Cutting a C₁₆H₁₄ hydrocarbon with two hexagons into fragments: lower bounds in the Hubbard model

The molecule is C₁₆H₁₄, with the SMILES C=Cc1ccc(C=Cc2ccccc2)cc1. Its 16 carbons, numbered in that order, have one π orbital each, and the 17 bonds are 1–2–…–14, 15–16, 3–16, 6–15 and 9–14. The Hamiltonian is H = −t Σ hᵢⱼ + U Σ nᵢ↑nᵢ↓, where hᵢⱼ = Σσ (c†ᵢσ cⱼσ + h.c.) hops along a bond. Here t = 1 and U = 8, so energies are in units of t.

We bound E₀, the lowest energy of this finite lattice model with 16 π electrons, using interacting pieces of at most six atoms.

Bounds are rounded outwards (lower ones down, upper ones up, after a tiny safety margin that can shift even round values). Gaps and percentages come from the printed numbers.

From above, the best determinant found, which breaks spin symmetry with |n↑ − n↓| up to 0.97, gives −4.169 and a matrix-product state of bond dimension 200 gives E₀ ≤ −5.555, with a hopping energy of −10.6. For a lower bound, put xᵢ = nᵢ − 1 and qᵢ = xᵢ²/2. Since Σxᵢ = 0, the on-site terms equal 8Σqᵢ. If H is cut into pieces, E₀ is at least the sum of their lowest eigenvalues, each taken over all electron numbers N and spins S (Anderson's bound).

Start with the bonds. Each term is shared equally among those of the 17 pieces that contain it. Like pieces share a row.

piece | how many | N, S | energy ≥
−h₁₂ + 8q₁ + 4q₂ | 1 | 2, 0 | −0.60556
−h₂₃ + 4q₂ + (8/3)q₃ | 9 | 2, 0 | −0.93675
−h₄₅ + 4(q₄ + q₅) | 7 | 2, 0 | −0.82843

So E₀ ≥ −0.60556 − 9×0.93675 − 7×0.82843 = −14.83532. The pieces' ground states disagree: ⟨q₂⟩ is 0.042 in {1, 2} but 0.090 in {2, 3} (the symmetry-averaged trial state has 0.037). Moving a little of a term to the piece where it contributes the higher energy raises the sum.

The next table tunes the shares, then adds a free-electron piece that spans the whole graph (its minimum is −Σ|one-electron levels|), and then lets overlapping pieces trade terms Sᵢ·Sⱼ, xᵢxⱼ and longer hops that cancel in the sum. A piece that lies inside a larger one is dropped. A linking piece is a bond that those rings miss, with its neighbours if that makes at most six.

pieces | how many | atoms in each | equal | tuned | free piece | trades | gap/hopping energy | seconds
bonds | 17 | 2 | −14.836 | −14.691 | −13.776 | −13.776 | 78% | 1.7
stars (an atom and its neighbours) | 15 | 3–4 | −8.564 | −6.840 | −6.840 | −6.745 | 11% | 3.6
connected triples | 21 | 3 | −9.303 | −7.596 | −7.596 | −7.573 | 19% | 3.0
hexagons with linking pieces | 6 | 4–6 | −7.274 | −6.041 | −6.041 | −5.926 | 3.5% | 17
connected sets of four | 28 | 4 | −8.742 | −6.473 | −6.473 | −6.283 | 6.9% | 13
bonds with all their neighbours | 16 | 4–5 | −8.199 | −6.269 | −6.269 | −6.120 | 5.3% | 13

For the hexagons with linking pieces, the three steps remove 72%, 0% and 7% of the equal shares' gap.

Here is a whole certificate on the hexagons with linking pieces, with the shares from the column “tuned” rounded. A piece's slack is its mean in the trial state less its bound.

piece | copies | N, S | energy ≥ | slack
−(h₁₂ + h₂₃) − 0.35(h₃₄ + h₃,₁₆) + 8(q₁ + q₂) + 6.15q₃ + 0.3(q₄ + q₁₆) | 1 | 5, 1/2 | −0.950 | 0.069
−0.65(h₃₄ + h₃,₁₆) − (h₄₅ + h₁₅,₁₆) − 0.5(h₅₆ + h₆,₁₅) + 1.85q₃ + 7.7(q₄ + q₁₆) + 7.45(q₅ + q₁₅) + 0.25q₆ | 1 | 6, 0 | −1.600 | 0.122
−0.5(h₅₆ + h₆,₁₅ + h₇₈) − h₆₇ + 0.55(q₅ + q₁₅) + 7.75q₆ + 7.8q₇ + 0.45q₈ | 1 | 5, 1/2 | −0.862 | 0.131
0.05(q₇ + q₈) | 1 | 2, 0 or 2, 1 | −0.001 | 0.005
−0.5h₇₈ − h₈₉ − 0.55(h₉,₁₀ + h₉,₁₄) + 0.15q₇ + 7.5q₈ + 8.4q₉ + 0.75(q₁₀ + q₁₄) | 1 | 5, 1/2 | −0.902 | 0.133
−0.45(h₉,₁₀ + h₉,₁₄) − (h₁₀,₁₁ + h₁₁,₁₂ + h₁₂,₁₃ + h₁₃,₁₄) − 0.4q₉ + 7.25(q₁₀ + q₁₄) + 8(q₁₁ + q₁₂ + q₁₃) | 1 | 6, 0 | −1.736 | 0.037

So E₀ ≥ −0.950 − 1.600 − 0.862 − 0.001 − 0.902 − 1.736 = −6.051. The slacks add up to 0.497, which is this certificate's gap up to rounding, and 27% of that lies in the piece on {7, 8, 9, 10, 14}. The best entry in the table of all the cuts gives −5.926 ≤ E₀ ≤ −5.555.